Rydberg blockade on a king's graph with vacancies (48 atoms), at detuning Δ = 2

48 atoms sit on a square grid of spacing 1 (dots are empty):
  1  2  3  4  5  6  7  8
  9 10 11 12  . 13 14 15
  .  . 16 17 18 19 20 21
  . 22  .  . 23  . 24  .
 25 26  . 27 28  . 29 30
 31 32 33 34 35 36 37  .
 38 39 40 41 42 43  . 44
  . 45 46 47  .  .  . 48
A radius of 1.6 blockades 121 pairs. No such pair may be doubly excited. In units of half the Rabi frequency, H = −Σ σˣᵢ − Δk on the allowed configurations, where k counts excited atoms and Δ = 2. Bound the lowest energy E₀.

Bounds, including those on Hψ/ψ, ⟨k⟩ and the cliques' levels, are rounded outwards (lower ones down, upper ones up). Widths come from the printed bounds.

Keeping the blockade only inside the cliques {1,2,9,10}, {3,4,11,12}, {5,6,13}, {7,8,14,15}, {16,17}, {18,19,23}, {20,21,24}, {22,25,26}, {27,28,34}, {29,30,37}, {31,32,38,39}, {33}, {35,36,42,43}, {40,41,46,47}, {44,48}, {45} enlarges the space, which can only lower the energy. Each clique is then a superatom whose drive grows as √size, with lowest level −(2 + √(4 + 4×4))/2 > −3.237, −(2 + √(4 + 4×3))/2 = −3, −(2 + √(4 + 4×2))/2 > −2.733 and −(2 + √(4 + 4×1))/2 > −2.415, so E₀ ≥ −6×3.237 − 6×3 − 2×2.733 − 2×2.415 = −47.718. Keeping it inside the larger parts {1…24} and {25…48}, with 8517 and 8599 states, certified diagonalization gives E₀ ≥ −20.455 − 20.677 = −41.132.

Off-diagonal elements are ≤ 0, so E₀ ≥ min Hψ/ψ for any ψ > 0 (Barta). The N(k) configurations with k excitations leave at most F(k) atoms free to be excited. Take ψ = 1ᵏ. Then Hψ/ψ (last column) is lowest for an excited set that leaves the most free:
k | N | F | −k − 2k − F ≥
0 | 1 | 48 | −48
1 | 48 | 46 | −49
2 | 1007 | 42 | −48
3 | 12,188 | 39 | −48
4 | 94,692 | 36 | −48
5 | 497,612 | 33 | −48
6 | 1,817,131 | 30 | −48
7 | 4,667,159 | 27 | −48
8 | 8,443,346 | 24 | −48
9 | 10,676,190 | 21 | −48
10 | 9,275,373 | 17 | −47
11 | 5,381,986 | 14 | −47
12 | 1,995,449 | 11 | −47
13 | 440,448 | 9 | −48
14 | 51,093 | 6 | −48
15 | 2433 | 4 | −49
16 | 40 | 0 | −48
So this ψ gives E₀ ≥ −49.00. From above, ψ = 1.4ᵏ weights the rows by N×1.96ᵏ, mostly k = 7 (1.5%), k = 8 (5.5%), k = 9 (13.6%), k = 10 (23.2%), k = 11 (26.3%), k = 12 (19.1%), k = 13 (8.3%) and k = 14 (1.9%). The unrounded weights give ⟨k⟩ ≥ 10.6723, so E₀ ≤ −(2 + 2/1.4)⟨k⟩ ≤ −36.59.

Now let ψ be any function of k. Barta gives E₀ ≥ −47.57 if every ratio r(k) = ψ(k+1)/ψ(k) has F(k)r(k) ≤ 47.57 − 2k − k/r(k−1). Rounding each down:
  r(0) = 47.57/48 → 0.991
  r(1) = (47.57 − 2 − 1/0.991)/46 → 0.968
  r(2) = (47.57 − 4 − 2/0.968)/42 → 0.988
  r(3) = (47.57 − 6 − 3/0.988)/39 → 0.988
  then 0.986, 0.984, 0.982, 0.979, 0.974, 0.968, 1.014, 1.051, 1.104, 1.088, 1.117, 1.035
and finally 47.57 − 32 − 16/1.035 ≈ 0.11 ≥ 0. This is a tridiagonal eigenproblem with squared off-diagonals (k+1)F(k) = 48, 92, 126, 156, 180, 198, 210, 216, 216, 210, 187, 168, 143, 126, 90, 64. Rayleigh's upper bound replaces F(k) by its mean (k+1)N(k+1)/N(k), giving 48, 83.9, 109, 124, 131, 131, 126, 116, 102, 86.9, 70.2, 53.4, 37.3, 22.7, 10.7, 4.21.

Barta's and Rayleigh's bounds, each optimized separately, with parameters counted after symmetry and widths relative to the 4.74 that driving provably gains below −32:
  ψ(k), from the two tridiagonal eigenvalues (16 parameters): [−47.57, −36.74], 228%
The larger parts do better from below, and narrow that to [−41.132, −36.74], 93%.

Elsewhere ψ(k) gives [−10.40, −9.36] at Δ = −4, [−27.60, −21.24] at Δ = 0 and [−323.07, −320.21] at Δ = 20. For large Δ the ends approach −16Δ − 64/Δ and −16Δ − 4.21/Δ.